H₅⁴⁺ as a centred square: a lower bound from the local energy of a combination of Slater functions

An electron moves around these fixed nuclei, with positions (x, y, z) in bohr:
  1: charge 1 at (0, 0, 0)
  2: charge 1 at (2.4, 0, 0)
  3: charge 1 at (0, 2.4, 0)
  4: charge 1 at (−2.4, 0, 0)
  5: charge 1 at (0, −2.4, 0)
E is the ground-state energy. In atomic units, without the constant repulsion between the nuclei, H = −∇²/2 + V, where V is the sum over the nuclei of −(charge)/(distance from the nucleus). Write Δ for ∇².
A variational calculation with many Gaussians gives E ≈ −2.1791 (computed). The task is to prove a lower bound without a basis set.

Terms that are alike share a coefficient, and are written as sums:
  Σ is over all the nuclei
  Σ_A is over nucleus 1
  Σ_B is over nuclei 2, 3, 4 and 5
  Σ_K is over the pairs (1, 2), (1, 3), (1, 4) and (1, 5), 2.4 apart
  Σ_L is over the pairs (2, 3), (2, 5), (3, 4) and (4, 5), 3.4 apart
  Σ_T is over the triples (1, 2, 3), (1, 2, 5), (1, 3, 4) and (1, 4, 5)
Inside a sum, a, b and d are the electron's distances from the first, second and third nucleus. So |∇a| = 1 and Δa = 2/a, and c = ∇a·∇b is the cosine of the angle between the directions to the two nuclei. Also r² = x² + y² + z².

For a positive function P, which may have cusps but no kink across a surface, the local energy of φ = P is
  W = Hφ/φ = V − ΔP/(2P).
For any state ψ, integration by parts gives ⟨ψ|H − W|ψ⟩ = ∫|∇ψ − ψ∇φ/φ|²/2 ≥ 0, so E ≥ inf W (Barta's inequality). If P is a linear combination of fixed functions, W ≥ a given bound is one linear constraint on the coefficients for each point, so the best bound comes from linear programs, and needs no integrals. Only a few constraints are active. Adding a multiple of f to P changes W at the rate ((V − W)f − Δf/2)/P. The sum of these rates, weighted by the active constraints' Lagrange multipliers, is the rate at which the best bound starts to change, so it gives the coefficient's sign. The exception is an f that outgrows P far away, as a negative coefficient would then make P negative. Limits are for ε → 0⁺. Where W diverges, the constraint is that its leading coefficient is not negative, and the rates are those of that coefficient. The rates use the printed coefficients. Multipliers and optimized values are only computed. The multipliers add up to 1, apart from those where W diverges, and negligible ones are left out. “Proved” means that P > 0 and W ≥ the bound were verified for all configurations by interval arithmetic on boxes, with 1/r as a coordinate far away, and with each pole bounded through its coefficient. Proved bounds are rounded down, and the gaps and their percentages come from the bounds and E as printed.

Far away, W tends to −k²/2 if P falls off as exp(−kr), so the bound can only approach E if k ≤ √(−2E) ≈ 2.09. Start with equal orbitals on all the nuclei, P = Σ(exp(−1.9a)). At a nucleus, W has a pole with coefficient 1.9/P minus the charge. For one nucleus of each kind:
  nucleus 1: P ≈ 1.042, coefficient 0.823
  nucleus 2: P ≈ 1.014, coefficient 0.874
No pole is negative, and E ≥ −3.04 is proved, which leaves a gap of 0.86 to the computed E. W is lowest at (1, 1, 0), 1.4 from nucleus 1, which is constraint (1).

Each new term comes from a scan of simple ones, with exponents and constants sized from the variational calculation. Every candidate in turn is added, with all the coefficients roughly optimized, and is set aside if that fails or makes them very large. One of the rest is picked by how close its bound comes to the computed E, with a penalty for a long formula. The other candidates shown are sampled afterwards, favouring those that gain, but leaving out any that beat it or nearly tie. Pairs of the candidates shown are tried too, though some may be skipped. A pair is kept only if it looks clearly better than those tried that include the term picked and have no tiny coefficient. The search also tries dropping a term that it added earlier. These tries are reported only when they are adopted.

Round 1. About 70 candidates are tried for a term βf, including these:
  f = Σ_K((a − b) exp(−1.9a)), Δf = Σ_K((2/a − 3.8(a − b)/a − 2/b + 3.8(c − 1) + 3.61(a − b)) exp(−1.9a)).
  f = Σ_K((a + b) exp(−0.95a − 0.95b)), Δf = Σ_K((2/a − 1.9(a + b)/a + 2/b − 1.9(a + b)/b − 3.8(1 + c) + 1.805(1 + c)(a + b)) exp(−0.95a − 0.95b)). It outgrows P far away, so β ≥ 0.
  f = Σ_A(exp(−1.9a)/(3 + a)), Δf = Σ_A((−3.8/(a(3 + a)) + 3.61/(3 + a) − 2/(a(3 + a)²) + 3.8/(3 + a)² + 2/(3 + a)³) exp(−1.9a)).
  f = Σ_K(exp(−1.9b)/(1 + a)), Δf = Σ_K((−3.8/(b(1 + a)) + 3.61/(1 + a) − 2/(a(1 + a)²) + 3.8c/(1 + a)² + 2/(1 + a)³) exp(−1.9b)).
  f = Σ_T(abd exp(−0.64a − 0.64b − 0.64d)).
  f = Σ_K((a + b)² exp(−0.95a − 0.95b)), Δf = Σ_K((4(a + b)/a − 1.9(a + b)²/a + 4(a + b)/b − 1.9(a + b)²/b + 4(1 + c) − 7.6(1 + c)(a + b) + 1.805(1 + c)(a + b)²) exp(−0.95a − 0.95b)). It outgrows P far away, so β ≥ 0.
  f = Σ_K(ab exp(−1.5a − 1.5b)), Δf = Σ_K((2a/b + 2b/a − 6a − 6b + 2c + 4.5ab − 3ac − 3bc + 4.5abc) exp(−1.5a − 1.5b)).
With all the coefficients optimized again:
  f | rate at (1) | best β | bound
  Σ_K((a − b) exp(−1.9a)) | 1.4 | 0.068 | −2.92
  Σ_K((a + b) exp(−0.95a − 0.95b)) | 2.8 | 1.3 | −2.38
  Σ_A(exp(−1.9a)/(3 + a)) | −0.019 | −2.1 | −2.98
  Σ_K(exp(−1.9b)/(1 + a)) | 0.024 | 2.6 | −3.00
  Σ_T(abd exp(−0.64a − 0.64b − 0.64d)) | 3.8 | 0.28 | −2.72
  Σ_K((a + b)² exp(−0.95a − 0.95b)) | 9.6 | 0.29 | −2.58
  Σ_K(ab exp(−1.5a − 1.5b)) | 0.45 | 0.87 | −2.74
Keep Σ_K((a + b) exp(−0.95a − 0.95b)), so that P = Σ(exp(−1.9a)) + β Σ_K((a + b) exp(−0.95a − 0.95b)).
With β = 1.4, E ≥ −2.377 is proved, which leaves a gap of 0.20.
At the optimum, the active constraint is:
  (1) (0, 0.62, 0), 0.62 from nucleus 1: multiplier 1

Round 2. About 70 candidates are tried for a term γf, including these:
  f = Σ_K(exp(−0.95a − 1.9b)), Δf = Σ_K((−1.9/a − 3.8/b + 0.9025(5 + 4c)) exp(−0.95a − 1.9b)).
  f = Σ_B(exp(−1.9a)/(3 + a)), Δf = Σ_B((−3.8/(a(3 + a)) + 3.61/(3 + a) − 2/(a(3 + a)²) + 3.8/(3 + a)² + 2/(3 + a)³) exp(−1.9a)).
  f = Σ_K(exp(−0.95a − 0.95b)/(a + b)), Δf = Σ_K((−1.9/(a(a + b)) − 1.9/(b(a + b)) + 1.805(1 + c)/(a + b) − 2/(a(a + b)²) − 2/(b(a + b)²) + 3.8(1 + c)/(a + b)² + 4(1 + c)/(a + b)³) exp(−0.95a − 0.95b)).
  f = Σ_K(b exp(−1.9a)), Δf = Σ_K((2/b − 3.8b/a + 3.61b − 3.8c) exp(−1.9a)).
  f = Σ_K(exp(−0.95a − 0.95b)), Δf = Σ_K((−1.9/a − 1.9/b + 1.805(1 + c)) exp(−0.95a − 0.95b)).
With all the coefficients optimized again:
  f | rate at (1) | best γ | bound
  Σ_K(exp(−0.95a − 1.9b)) | 0.0033 | 2.2 | −2.368
  Σ_B(exp(−1.9a)/(3 + a)) | −0.017 | −1.6 | −2.346
  Σ_K(exp(−0.95a − 0.95b)/(a + b)) | 0.041 | 1.3 | −2.327
  Σ_K(b exp(−1.9a)) | 0.56 | 0.10 | −2.346
  Σ_K(exp(−0.95a − 0.95b)) | 0.054 | 1.2 | −2.316
Keep Σ_K(exp(−0.95a − 0.95b)), so that P = Σ(exp(−1.9a)) + β Σ_K((a + b) exp(−0.95a − 0.95b)) + γ Σ_K(exp(−0.95a − 0.95b)).
With γ = 1.2 and β = 1, E ≥ −2.32 is proved, which leaves a gap of 0.14.
At the optimum, the active constraints are:
  (1) (0, 0, 0.65), 0.65 from nucleus 1: multiplier 0.68
  (2) (0, 0.64, 0), 0.64 from nucleus 1: multiplier 0.32

Round 3. So far k = 1.9. Try other values in P = Σ(exp(−ka)) + β Σ_K((a + b) exp(−0.5ka − 0.5kb)) + γ Σ_K(exp(−0.5ka − 0.5kb)), optimizing the coefficients for each:
  k = 1.5: −2.359
  k = 1.6: −2.350
  k = 1.8: −2.327
  k = 1.9: −2.316
  k = 2: −2.304
Keep k = 2, so that P = Σ(exp(−2a)) + β Σ_K((a + b) exp(−a − b)) + γ Σ_K(exp(−a − b)).
With γ = 1 and β = 1.8, E ≥ −2.305 is proved, which leaves a gap of 0.13.
At the optimum, the active constraints are:
  (1) (0, 0, 0.66), 0.66 from nucleus 1: multiplier 0.63
  (2) (0.6, 0, 0), 0.60 from nucleus 1: multiplier 0.37

Round 4. About 70 candidates are tried for a term δf, including these:
  f = r² exp(−2√(2 + r²)), Δf = (6 + 4r⁴/(2 + r²) + 2r⁴/((2 + r²)√(2 + r²)) − 14r²/√(2 + r²)) exp(−2√(2 + r²)). It outgrows P far away, so δ ≥ 0.
  f = Σ_K((a − b)² exp(−a − b)), Δf = Σ_K((4(a − b)/a − 2(a − b)²/a − 4(a − b)/b − 2(a − b)²/b + 4(1 − c) + 2(1 + c)(a − b)²) exp(−a − b)).
  f = Σ_K(exp(−a − b)/(a + b)), Δf = Σ_K((−2/(a(a + b)) − 2/(b(a + b)) + 2(1 + c)/(a + b) − 2/(a(a + b)²) − 2/(b(a + b)²) + 4(1 + c)/(a + b)² + 4(1 + c)/(a + b)³) exp(−a − b)).
  f = Σ_A(a exp(−2a)), Δf = Σ_A((2/a − 8 + 4a) exp(−2a)).
  f = r² exp(−2√(5 + r²)), Δf = (6 + 4r⁴/(5 + r²) + 2r⁴/((5 + r²)√(5 + r²)) − 14r²/√(5 + r²)) exp(−2√(5 + r²)). It outgrows P far away, so δ ≥ 0.
With all the coefficients optimized again:
  f | rates at (1), (2) | weighted sum | best δ | bound
  r² exp(−2√(2 + r²)) | −0.049, −0.053 | −0.050 | no gain (meaning under about 1% of what is left to gain)
  Σ_K((a − b)² exp(−a − b)) | 0.24, 0.16 | 0.21 | 2.8 | −2.236
  Σ_K(exp(−a − b)/(a + b)) | −0.023, 0.028 | −0.0041 | −3.0 | −2.296
  Σ_A(a exp(−2a)) | 0.12, 0.092 | 0.11 | 0.41 | −2.259
  r² exp(−2√(5 + r²)) | −0.014, −0.014 | −0.014 | no gain
Keep Σ_K((a − b)² exp(−a − b)), so that P = Σ(exp(−2a)) + β Σ_K((a + b) exp(−a − b)) + γ Σ_K(exp(−a − b)) + δ Σ_K((a − b)² exp(−a − b)).
With δ = 3, γ = 13.5 and β = 16.5, E ≥ −2.237 is proved, which leaves a gap of 0.058.
At the optimum, the active constraints are:
  (1) (0, 0, 0.8), 0.80 from nucleus 1: multiplier 0.55
  (2) (0, 0.8, 0), 0.80 from nucleus 1: multiplier 0.45
  (3) (2.4 + ε, 0, 0), on nucleus 2: the coefficient of 1/ε in W, multiplier 0.069

Round 5. About 70 candidates are tried for a term ηf, including these:
  f = Σ_T((a + b + d) exp(−0.67a − 0.67b − 0.67d)).
  f = z² exp(−2√(2 + r²))/(2 + r²), Δf = (2/(2 + r²) − 14z²/((2 + r²)√(2 + r²)) − 14z²/(2 + r²)² + 4r²z²/(2 + r²)² + 10r²z²/((2 + r²)²√(2 + r²)) + 8r²z²/(2 + r²)³) exp(−2√(2 + r²)).
  f = exp(−2√(5 + r²)), Δf = (4r²/(5 + r²) + 2r²/((5 + r²)√(5 + r²)) − 6/√(5 + r²)) exp(−2√(5 + r²)).
  f = r² exp(−2√(2 + r²)). It outgrows P far away, so η ≥ 0.
With all the coefficients optimized again:
  f | rates at (1), (2), (3) | weighted sum | best η | bound
  Σ_T((a + b + d) exp(−0.67a − 0.67b − 0.67d)) | −0.0028, 0.00016, −0.017 | −0.0026 | −2.2 | −2.233
  z² exp(−2√(2 + r²))/(2 + r²) | 0.0027, −0.0012, 0 | 0.00095 | 13 | −2.226
  exp(−2√(5 + r²)) | 0.00030, 0.00017, −0.00017 | 0.00023 | 93 | −2.216
  r² exp(−2√(2 + r²)) | −0.0035, −0.0035, −0.0027 | −0.0037 | no gain
Keep exp(−2√(5 + r²)), so that P = Σ(exp(−2a)) + β Σ_K((a + b) exp(−a − b)) + γ Σ_K(exp(−a − b)) + δ Σ_K((a − b)² exp(−a − b)) + η exp(−2√(5 + r²)).
With η = 90, δ = 2.2, γ = 11.5 and β = 9, E ≥ −2.217 is proved, which leaves a gap of 0.038.
At the optimum, the active constraints are:
  (1) (0, 0, 0.5), 0.50 from nucleus 1: multiplier 0.36
  (2) (1.1, 0, 0), 1.1 from nucleus 1: multiplier 0.34
  (3) (3.5, 0, 0), 1.1 from nucleus 2: multiplier 0.29
  (4) (1.7, 1.7, 0), 1.8 from nuclei 2 and 3: multiplier 0.01

Round 6. About 70 candidates are tried for a term ζf, including these:
  f = z² exp(−3√(5 + r²)), Δf = (2 + 9r²z²/(5 + r²) + 3r²z²/((5 + r²)√(5 + r²)) − 21z²/√(5 + r²)) exp(−3√(5 + r²)).
  f = Σ_A(a² exp(−3a)), Δf = Σ_A((6 − 18a + 9a²) exp(−3a)).
  f = Σ_K(exp(−0.4a − 1.6b)), Δf = Σ_K((−0.8/a − 3.2/b + 0.16(17 + 8c)) exp(−0.4a − 1.6b)).
  f = z² exp(−3√(2 + r²)), Δf = (2 + 9r²z²/(2 + r²) + 3r²z²/((2 + r²)√(2 + r²)) − 21z²/√(2 + r²)) exp(−3√(2 + r²)).
One more from the sample is left out, because its weighted sum of rates is unreliable.
With all the coefficients optimized again:
  f | rates at (1), (2), (3), (4) | weighted sum | best ζ | bound
  z² exp(−3√(5 + r²)) | −0.000025, −0.000082, −0.0000044, −0.000029 | −0.000038 | −60 | −2.215
  Σ_A(a² exp(−3a)) | 0.00043, 0.0045, −0.00069, −0.0024 | 0.0015 | 1.1 | −2.214
  Σ_K(exp(−0.4a − 1.6b)) | −0.0085, 0.00055, −0.0031, −0.0073 | −0.0038 | −2.0 | −2.209
  z² exp(−3√(2 + r²)) | 0.00025, −0.00067, −0.000014, −0.00013 | −0.00014 | no gain
Keep Σ_K(exp(−0.4a − 1.6b)), so that P = Σ(exp(−2a)) + β Σ_K((a + b) exp(−a − b)) + γ Σ_K(exp(−a − b)) + δ Σ_K((a − b)² exp(−a − b)) + η exp(−2√(5 + r²)) + ζ Σ_K(exp(−0.4a − 1.6b)).
With ζ = −2, η = 64, δ = 1.4, γ = 9.2 and β = 6.2, E ≥ −2.21 is proved, which leaves a gap of 0.031.
At the optimum, the active constraints are:
  (1) (0, 0, 0.6), 0.60 from nucleus 1: multiplier 0.49
  (2) (0, 1.5, 0), 0.90 from nucleus 3: multiplier 0.27
  (3) (0, 3.3, 0), 0.90 from nucleus 3: multiplier 0.19
  (4) (1.7, 1.7, 0), 1.8 from nuclei 2 and 3: multiplier 0.05

Round 7. About 60 candidates are tried for a term κf, including these:
  f = Σ_B(a³ exp(−2a)), Δf = Σ_B((12a − 16a² + 4a³) exp(−2a)). It outgrows P far away, so κ ≥ 0.
  f = Σ_L((a² − b²) exp(−3a) + (b² − a²) exp(−3b)), Δf = Σ_L((−18a + 6b²/a + 9a² − 9b² + 12bc) exp(−3a) + (6a²/b − 18b − 9a² + 12ac + 9b²) exp(−3b)).
  f = Σ_L((a + b)² exp(−a − b)), Δf = Σ_L((4(a + b)/a − 2(a + b)²/a + 4(a + b)/b − 2(a + b)²/b + 4(1 + c) − 8(1 + c)(a + b) + 2(1 + c)(a + b)²) exp(−a − b)). It outgrows P far away, so κ ≥ 0.
  f = exp(−3√(2 + r²)), Δf = (9r²/(2 + r²) + 3r²/((2 + r²)√(2 + r²)) − 9/√(2 + r²)) exp(−3√(2 + r²)).
  f = Σ_K(ab exp(−3a − 3b)), Δf = Σ_K((2a/b + 2b/a − 6a(2 + c) − 6b(2 + c) + 2c + 18ab(1 + c)) exp(−3a − 3b)).
With all the coefficients optimized again:
  f | rates at (1), (2), (3), (4) | weighted sum | best κ | bound
  Σ_B(a³ exp(−2a)) | −0.051, −0.059, −0.074, 0.21 | −0.044 | no gain
  Σ_L((a² − b²) exp(−3a) + (b² − a²) exp(−3b)) | 0.0096, 0.97, 0.34, 0.35 | 0.35 | 0.0033 | −2.208
  Σ_L((a + b)² exp(−a − b)) | −0.0880, −0.00273, 0.181, 0.210 | 0.0010 | no gain
  exp(−3√(2 + r²)) | 0.0015, −0.00062, −0.000074, −0.00036 | 0.00054 | 9.2 | −2.205
  Σ_K(ab exp(−3a − 3b)) | −0.00012, 0.0010, −0.000086, −0.00013 | 0.00019 | 55 | −2.202
Keep Σ_K(ab exp(−3a − 3b)), so that P = Σ(exp(−2a)) + β Σ_K((a + b) exp(−a − b)) + γ Σ_K(exp(−a − b)) + δ Σ_K((a − b)² exp(−a − b)) + η exp(−2√(5 + r²)) + ζ Σ_K(exp(−0.4a − 1.6b)) + κ Σ_K(ab exp(−3a − 3b)).
With κ = 50, ζ = −1.9, η = 80, δ = 1.8, γ = 8.6 and β = 7.9, E ≥ −2.204 is proved, which leaves a gap of 0.025.

In all, P = Σ(exp(−2a)) + 7.9 Σ_K((a + b) exp(−a − b)) + 8.6 Σ_K(exp(−a − b)) + 1.8 Σ_K((a − b)² exp(−a − b)) + 80 exp(−2√(5 + r²)) − 1.9 Σ_K(exp(−0.4a − 1.6b)) + 50 Σ_K(ab exp(−3a − 3b))
gives E ≥ −2.204. The gap is 1.1% of the binding energy, −E.